Where are the electrons of Re¹³⁺?

The rhenium ion Re¹³⁺ has 62 electrons and a fixed nucleus, with H = Σᵢ(−½∇ᵢ² − 75/rᵢ) + W (continuum, nonrelativistic, atomic units), where W sums 1/rᵢⱼ over 1891 pairs. Let n count the electrons within R of the nucleus. Bound ⟨n⟩ in an exact ground state, of energy E, for R = 0.027, 0.095, 0.27, 0.51 and 1.1 bohr.

Bounds are rounded outwards (lower ones down, upper ones up). The gap and percentages come from the printed numbers.

The Hartree–Fock determinant [Kr] 4d¹⁰ 4f¹⁴ 5s² ¹S gives E ≤ −15731. So for any number t, a lower bound L on H + tn gives, in the ground state, t⟨n⟩ ≥ L − E ≥ L + 15731. Smearing the 62 electrons to Gaussians of width s lowers their repulsion, and their difference from a screening charge (charges q shaped like exp(−r²/a²)) has a positive Coulomb energy. Dropping that square gives Onsager's inequality W ≥ Σᵢu(rᵢ) − D, with u(r) = maxₛ[Σq erf(r/√(a² + s²))/r − 1/(√(2π)s)] and D = ΣΣqq′/√(π(a² + a′²)). That leaves independent electrons, whose lowest levels we add up. At t = 0, (q, a) = (1.8, 0.02), (6.7, 0.06), (17.7, 0.16), (35.3, 0.45) gives D ≤ 5693.38 (the unrounded sum of self-energies near 64.6, 298, 781, 1105 and cross terms near 215, 223, 159, 783, 588, 1476). At a few radii, with one term for each Gaussian and the smeared electron's self-energy last, adding the terms as rounded:

r | best s | u(r) | screened charge 75 − ru
0.01 | 0.014 | 79 + 122 + 124 + 88 − 28 = 385 | 71.2
0.03 | 0.019 | 53 + 112 + 123 + 88 − 21 = 355 | 64.4
0.1 | 0.039 | 18.0 + 63.8 + 107.9 + 86.8 − 10.2 = 266.3 | 48.4
0.3 | 0.093 | 6.0 + 22.3 + 57.7 + 75.8 − 4.3 = 157.5 | 27.8
1 | 0.34 | 1.80 + 6.70 + 17.70 + 34.87 − 1.17 = 59.90 | 15.1
3 | 1.3 | 0.60 + 2.23 + 5.89 + 11.74 − 0.31 = 20.15 | 14.6

Lower bounds on the filled levels of −½∇² − 75/r + u are 1s² −2443.17, 2s² −414.69, 2p⁶ −399.74, 3s² −103.53, 3p⁶ −96.26, 3d¹⁰ −82.33, 4s² −29.06, 4p⁶ −25.91, 4d¹⁰ −20.03, 4f¹⁴ −12.14, 5s² −11.47, so E ≥ −10328.86 − 5693.38 ≥ −16023. That gap, 292 or 1.9% of the upper bound's size, gets divided by t, so t can't be small, while a large t distorts the atom.

The term tn is a barrier of radius R for t > 0, which bounds the count from below, and a well for t < 0, which bounds it from above. The screening is refitted each time. The table has the best t tried from a round series, and, if that gives information, a smaller and a larger one.

R | t | L | count
0.027 | 700 | −14703 | ≥ 1.4
0.027 | 1500 | −13403 | ≥ 1.5
0.027 | 3000 | −11761 | ≥ 1.3
0.027 | −500 | −17075 | ≤ 2.7
0.027 | −1000 | −18234 | ≤ 2.6
0.027 | −2000 | −20995 | ≤ 2.7
0.095 | 150 | −14599 | ≥ 7.5
0.095 | 300 | −13374 | ≥ 7.8
0.095 | 700 | −11368 | ≥ 6.2
0.095 | −100 | −17086 | ≤ 13.6
0.095 | −200 | −18260 | ≤ 12.7
0.095 | −500 | −22579 | ≤ 13.7
0.27 | 50 | −14665 | ≥ 21.3
0.27 | 100 | −13493 | ≥ 22.3
0.27 | 200 | −11983 | ≥ 18.7
0.27 | −30 | −16922 | ≤ 39.7
0.27 | −70 | −18277 | ≤ 36.4
0.27 | −150 | −21537 | ≤ 38.8
0.51 | 20 | −15173 | ≥ 27.9
0.51 | 50 | −14161 | ≥ 31.4
0.51 | 100 | −12694 | ≥ 30.3
0.51 | −30 | −17578 | ≤ 61.6
0.51 | −70 | −19878 | ≤ 59.3
0.51 | −150 | −24716 | ≤ 59.9
1.1 | 15 | −15167 | ≥ 37.6
1.1 | 30 | −14456 | ≥ 42.5
1.1 | 70 | −13074 | ≥ 37.9
1.1 | −700 | −59405 | ≤ 62.4 (no information)

For the barrier of height 300 and radius 0.095, (q, a) = (2, 0.022), (4.4, 0.068), (20.1, 0.18), (35, 0.47) gives D ≤ 5140.10 and, per electron, the lower bounds 1s² −2189.90, 2s² −280.26, 2p⁶ −231.30, 3s² −80.36, 3d¹⁰ −74.68, 3p⁶ −70.49, 4s² −24.14, 4p⁶ −21.00, 4d¹⁰ −18.32, 4f¹⁴ −14.06, 5s² −10.27, so H + tn ≥ −8233.44 − 5140.10 ≥ −13374. Hence ⟨n⟩ ≥ (−13374 + 15731)/300 ≥ 7.8. Keeping the screening of t = 0 would give only 7.6.

For the well of depth 200 and radius 0.095, (q, a) = (2, 0.021), (10.5, 0.067), (14.7, 0.16), (33.9, 0.44) gives D ≤ 6137.48 and, per electron, the lower bounds 1s² −2610.58, 2p⁶ −543.19, 2s² −537.73, 3s² −112.45, 3d¹⁰ −105.21, 3p⁶ −104.30, 4s² −31.12, 4p⁶ −27.87, 4d¹⁰ −24.77, 5s² −12.23, 4f¹⁴ −11.55, so H + tn ≥ −12121.88 − 6137.48 ≥ −18260. Hence ⟨n⟩ ≤ (−18260 + 15731)/(−200) ≤ 12.7. Keeping the screening of t = 0 would give only 12.9.

Taking the best rows, and that the count lies between 0 and 62:

R | subshells with ⟨r⟩ < R | determinant's count | certified count | enclosed charge 75 − ⟨n⟩
0.027 | 1s | 2.0 | 1.5 to 2.6 | 72.4 to 73.5
0.095 | 1s 2s 2p | 10.0 | 7.8 to 12.7 | 62.3 to 67.2
0.27 | 1s 2s 2p 3s 3p 3d | 28.3 | 22.3 to 36.4 | 38.6 to 52.7
0.51 | 1s 2s 2p 3s 3p 3d 4s 4p 4d | 45.8 | 31.4 to 59.3 | 15.7 to 43.6
1.1 | 1s 2s 2p 3s 3p 3d 4s 4p 4d 4f 5s | 60.8 | 42.5 to 62.0 | 13.0 to 32.5

The intervals span 55%, 49%, 50%, 61% and 32% of the determinant's counts. On average at most 19.5 electrons lie beyond 1.1 bohr.